Exactly solvable pieces for the spin-1/2 Heisenberg model on a partly triangle-decorated hexagonal close-packed lattice, J = (1/4, −1, 3/4)

Spins 1/2 sit on the infinite hexagonal close-packed lattice with an extra site joined to both ends of each bond of one kind. Its 3D cell has eight sites (A1, A2, B1 to B6), and A1(1,0,0) is A1 shifted by (1,0,0) cells. Each cell's 24 bonds form three symmetry classes:
class 1, J₁ = 1/4: A1–A1(1,0,0), A1–A1(0,1,0), A1–A1(1,1,0), A2–A2(1,0,0), A2–A2(0,1,0), A2–A2(1,1,0) (original bonds, making sheets)
class 2, J₂ = −1: A1–A2, A1–A2(−1,0,0), A1–A2(0,1,0), A1–A2(0,0,−1), A1–A2(−1,0,−1), A1–A2(0,1,−1) (original bonds, making a connected net)
class 3, J₃ = 3/4: A1–B1, A1–B2, A1–B3, A1–B4, A1–B5(0,0,−1), A1–B6(−1,0,0), A2–B1, A2–B2(1,0,1), A2–B3(0,−1,1), A2–B4(0,−1,0), A2–B5, A2–B6 (making a connected net)
H = Σ J Sᵢ·Sⱼ counts each bond once, with ħ = 1. Bound the ground-state energy per site, e.

Decimal bounds are rounded outwards (lower ones down, upper ones up). Gaps and percentages come from the printed numbers.

Let cₖ be the mean of ⟨S·S⟩ over class k. The classes have 3/4, 3/4 and 3/2 bonds per site, so e = (3/16)c₁ − (3/4)c₂ + (9/8)c₃. An operator inequality on a small piece, averaged over its symmetry copies, constrains c₁, c₂ and c₃ in any state. Minimizing e under such constraints gives a lower bound. A piece's sites are numbered as listed, and a sum of spins shares its letter with its quantum number.

Single bonds allow −3/4 ≤ c₁, c₂, c₃ ≤ 1/4, so e ≥ −75/64, with the optimum c = (−3/4, 1/4, −3/4).

Stars.
(a) On the six-arm star {A1, B1, B2, B3, B4, B5(0,0,−1), B6(−1,0,0)}, K = S₂+…+S₇ and T = S₁+K give S₁·K = (1/2)T(T+1) − (1/2)K(K+1) − 3/8, with minimum −2 at (K, T) = (3, 5/2) (next −3/2 at (2, 3/2), then −1 at (1, 1/2)). Its six bonds of class 3 give 6c₃ ≥ −2, which the last optimum's −9/2 violates.
(b) On the twelve-arm star {A1, B1, B2, B3, B4, A1(1,0,0), A1(−1,0,0), A1(0,1,0), A1(0,−1,0), B5(0,0,−1), B6(−1,0,0), A1(1,1,0), A1(−1,−1,0)}, K = S₂+…+S₁₃ and T = S₁+K give S₁·K = (1/2)T(T+1) − (1/2)K(K+1) − 3/8, with minimum −7/2 at (K, T) = (6, 11/2) (next −3 at (5, 9/2), then −5/2 at (4, 7/2)). Its six class-1 and six class-3 bonds give 6c₁ + 6c₃ ≥ −7/2, which the last optimum's −9 violates.
By c₂ ≤ 1/4, (a) and (b), e = (3/4)(−c₂) + (5/32)(6c₃) + (1/32)(6c₁ + 6c₃) ≥ −3/16 − 5/16 − 7/64 = −39/64, now at c = (−1/4, 1/4, −1/3).

Simplices.
(c) On the triangle {A1, A1(1,0,0), A1(1,1,0)}, T = S₁+S₂+S₃ gives S₁·S₂ + S₁·S₃ + S₂·S₃ = (1/2)T(T+1) − 9/8, with minimum −3/4 at T = 1/2 (next 3/4 at 3/2). Its three bonds of class 1 give 3c₁ ≥ −3/4, which the last optimum's −3/4 just meets.
They gain nothing, as c = (−1/4, 1/4, −1/3) still satisfies all 4 inequalities kept for these pieces. The others aren't listed here.

Complete multipartite pieces.
(d) On the square {A1, A1(1,0,0), A1(0,−1,0), A1(1,1,0)} (opposite corners first), K = S₁+S₂, L = S₃+S₄ and T = K+L give K·L = (1/2)T(T+1) − (1/2)L(L+1) − (1/2)K(K+1), with minimum −2 at (K, L, T) = (1, 1, 0) (next −1 at (1, 1, 1)). Its four bonds of class 1 give 4c₁ ≥ −2, which the last optimum's −1 satisfies.
They gain nothing, as c = (−1/4, 1/4, −1/3) still satisfies all 10 inequalities kept for these pieces. The others aren't listed here.

Pieces with weighted inner bonds.
(e) On the triangle {A1, A2, A2(−1,0,0)}, K = S₂+S₃ and T = S₁+K give −2S₁·K + S₂·S₃ = −T(T+1) + (3/2)K(K+1), with minimum −3/4 at (K, T) = (0, 1/2) and (1, 3/2) (next 9/4 at (1, 1/2)). Its bonds 2–3 (class 1) and 1–2, 1–3 (class 2), counted with their weights, give c₁ − 4c₂ ≥ −3/4, which the last optimum's −5/4 violates.
By (a) and (e), e = (3/16)(6c₃) + (3/16)(c₁ − 4c₂) ≥ −3/8 − 9/64 = −33/64, now at c = (1/4, 1/4, −1/3).

Trial states give upper bounds.
Put B1, B2, B3, B4, B5 and B6 down and A1 and A2 up in every cell. Then 0 of 6, 0 of 6 and 12 of 12 bonds are antiparallel, so c = (1/4, 1/4, −1/4) and e ≤ −27/64 < −0.4218.
On each antiparallel bond, with i up and j down, now apply exp(−2iθ SˣᵢSʸⱼ), and write s = sin θ, u = cos θ. These gates commute, and a partner of spin S shortens a site's mean spin by u^(2S). Summing 2S over a site's partners gives m = 6 (A1, A2) and 2 (B1, B2, B3, B4, B5, B6). With g = uᵐ⁻¹, a gated bond's ⟨S·S⟩ is multiplied by gᵢgⱼ + s(gᵢ + gⱼ), and any other's by u^(2S) for each partner that its ends don't share:
  c₁ = (1/4)u¹²
  c₂ = (1/4)u¹⁰
  c₃ = −(1/4)u⁶ − (1/4)su − (1/4)su⁵
At s = 0.18, c ≈ (0.2052, 0.2120, −0.3122) and e ≤ −0.4717.

Each row keeps the pieces above it, except in the last column. Gaps run from the exact fractions above to the −0.4717 of the gated state, relative to its magnitude.
pieces added | inequalities kept for these pieces (the strongest for each left side) | e ≥ | gap | e ≥ from these and single bonds
single bonds | 6 | −1.1719 | 148% | −1.1719
stars | 7 | −0.6094 | 29% | −0.6094
simplices | 4 | −0.6094 | 29% | −0.7969
complete multipartite pieces | 10 | −0.6094 | 29% | −1.1250
pieces with weighted inner bonds | 62 | −0.5157 | 9.3% | −0.9844
The last column also rests on:
  c₂ + 2c₃ ≥ −3/4, from equal weights on the triangle {A1, A2, B1}
  for simplices, e = (21/16)(−c₂) + (1/16)(3c₁) + (9/16)(c₂ + 2c₃) ≥ −21/64 − 3/64 − 27/64 = −51/64
  for complete multipartite pieces, e = (3/4)(−c₂) + (9/8)c₃ + (3/64)(4c₁) ≥ −3/16 − 27/32 − 3/32 = −9/8
  for pieces with weighted inner bonds, e = (9/8)c₃ + (3/16)(c₁ − 4c₂) ≥ −27/32 − 9/64 = −63/64
Of the inequalities kept in all rows together, 77 aren't printed above, as no bound in the table needs them.

So −0.5157 ≤ e ≤ −0.4717. The gated state leaves slack 0.1268 in (a) and 0.1072 in (e). Multiplied by 3/16 and 3/16, that is 54% and 46% of the gap of 0.0440. With e ≤ −0.4717, single bonds and the lettered inequalities force c₁ ≥ −0.250; c₂ ≥ 0.066; −0.334 ≤ c₃ ≤ −0.294. Separable pairs have c₃ ≥ −1/4, so there are entangled bonds in class 3.

Varying J₁ alone also uses:
  6c₁ − 18c₂ ≥ −3, from weights 2 (3–4, 3–5, 4–5) and −3 (1–3, 1–4, 1–5, 2–3, 2–4, 2–5) on the triangular bipyramid {A1, A1(0,0,1), A2, A2(−1,0,0), A2(0,1,0)}
  15c₁ ≥ −13/4, from weights 2 (1–2, 1–3, 1–4, 1–5, 1–6, 1–7) and 1 (2–3, 4–5, 6–7) on the three-triangle windmill {A1, A1(1,0,0), A1(0,−1,0), A1(−1,0,0), A1(−1,−1,0), A1(0,1,0), A1(1,1,0)}
The bound is then a broken line:
J₁ | optimal c | e ≥
0 to 1/3 | (1/4, 1/4, −1/3) | −9/16 + (3/16)J₁
1/3 to 2 | (−13/60, 17/180, −1/3) | −107/240 − (13/80)J₁